Sharing the kinetic energy among the terms of the potential 4r^(3/2) + r²

In the continuum in three dimensions, H = −∇² + V(r) (ħ = 1, mass ½), with V(r) = 4r^(3/2) + r². Bound the lowest level E for ℓ = 1, ℓ = 3 and ℓ = 5 by splitting H into two one-term problems. Errors, in brackets, are relative to the kinetic energy.

Bounds are rounded outwards (lower ones down, upper ones up), and the scaled levels ε are rounded down. Errors come from the printed numbers.

Give each term a share x of T = −∇². The lowest level of a sum is at least the sum of the lowest levels, which by scaling are 4^(4/7) x^(3/7) ε for 4r^(3/2) and √x ε for r². Each ε is the level for coefficients of unit size. It depends on λ, where the centrifugal term is (λ² − ¼)/r². For r², ε = 2 + 2λ. Validated node counts bound ε from below in the other cases. The best shares make ⟨T⟩ equal in the pieces' own ground states. Next, λ²/r² can have its own shares y, so that a piece's kinetic part is proportional to x(−d²/dr² − 1/(4r²)) + yλ²/r², and its own λ is λ√(y/x). The best y make the pieces agree on ⟨1/r²⟩ too. Moments are uncertified, as is a piece's slack, which is its energy in the true state minus its lowest level. Errors are measured from the middle of the true level's interval.

For ℓ = 1, λ = 1.5, and the true level has 10.8015996 < E < 10.8015997, ⟨T⟩ ≈ 4.81 and ⟨1/r²⟩ ≈ 1.31. With ε = 4.25082 and 5, equal shares give 6.9742 + 3.5355, or E ≥ 10.50 (6.3%), and ⟨T⟩ ≈ 5.98 and 3.54. Shares 0.73 and 0.27 give 8.20221 + 2.59808, or E ≥ 10.8002 (0.029%), with ⟨T⟩ ≈ 4.82 and 4.81, and ⟨1/r²⟩ ≈ 1.31 and 1.28. With both kinds of share:
term | x | y | own λ | ε | level | ⟨1/r²⟩
4r^(3/2) | 0.72 | 0.739 | 1.5197 | 4.28014 | 8.210111 | 1.31
r² | 0.28 | 0.261 | 1.4482 | 4.89642 | 2.590942 | 1.30
This sums to E ≥ 10.80105 (0.011%), so y removes 61% of the error. The radial function r exp(−½(r/b)²) has ⟨H⟩ ≈ 2.5/b² + 7.670743b^(3/2) + 2.5b². At b = 0.72 that is 4.82253 + 4.68637 + 1.29600, so E ≤ 10.8049 (0.069%). The radial function r exp(−½(r/b)^1.9) has ⟨H⟩ ≈ 2.2370047/b² + 8.32992b^(3/2) + 2.7963668b². At b = 0.682 that is 4.8094803 + 4.6915613 + 1.3006573, so E ≤ 10.801699 (0.0021%).

For ℓ = 3, λ = 3.5, and the true level has 18.3867953 < E < 18.3867954, ⟨T⟩ ≈ 8.23 and ⟨1/r²⟩ ≈ 0.528. With ε = 7.10007 and 9, equal shares give 11.649 + 6.364, or E ≥ 18.01 (4.6%), and ⟨T⟩ ≈ 9.98 and 6.36. Shares 0.701 and 0.299 give 13.46406 + 4.92128, or E ≥ 18.3853 (0.018%), with ⟨T⟩ ≈ 8.23 and 8.23, and ⟨1/r²⟩ ≈ 0.530 and 0.523. With both kinds of share:
term | x | y | own λ | ε | level | ⟨1/r²⟩
4r^(3/2) | 0.68 | 0.707 | 3.5688 | 7.19429 | 13.466053 | 0.528
r² | 0.32 | 0.293 | 3.3491 | 8.69818 | 4.920434 | 0.528
This sums to E ≥ 18.38648 (0.0038%), so y removes 79% of the error. The radial function r³ exp(−½(r/b)^1.9) has ⟨H⟩ ≈ 3.91895925/b² + 13.4240944b^(3/2) + 5.169914b². At b = 0.69 that is 8.2313784 + 7.6941143 + 2.4613961, so E ≤ 18.386889 (0.0011%).

For ℓ = 5, λ = 5.5, and the true level has 25.635579 < E < 25.635580, ⟨T⟩ ≈ 11.5 and ⟨1/r²⟩ ≈ 0.324. With ε = 9.76623 and 13, equal shares give 16.023 + 9.192, or E ≥ 25.21 (3.7%), and ⟨T⟩ ≈ 13.7 and 9.19. Shares 0.681 and 0.319 give 18.29165 + 7.34241, or E ≥ 25.6340 (0.014%), with ⟨T⟩ ≈ 11.5 and 11.5, and ⟨1/r²⟩ ≈ 0.325 and 0.322. With both kinds of share:
term | x | y | own λ | ε | level | ⟨1/r²⟩
4r^(3/2) | 0.66 | 0.685 | 5.6032 | 9.90026 | 18.295428 | 0.324
r² | 0.34 | 0.315 | 5.2939 | 12.5878 | 7.339886 | 0.324
This sums to E ≥ 25.63531 (0.0023%), so y removes 83% of the error. The radial function r⁵ exp(−½(r/b)^1.9) has ⟨H⟩ ≈ 5.5607304/b² + 18.039427b^(3/2) + 7.600785b². At b = 0.695 that is 11.512304 + 10.452013 + 3.671369, so E ≤ 25.63569 (0.00096%).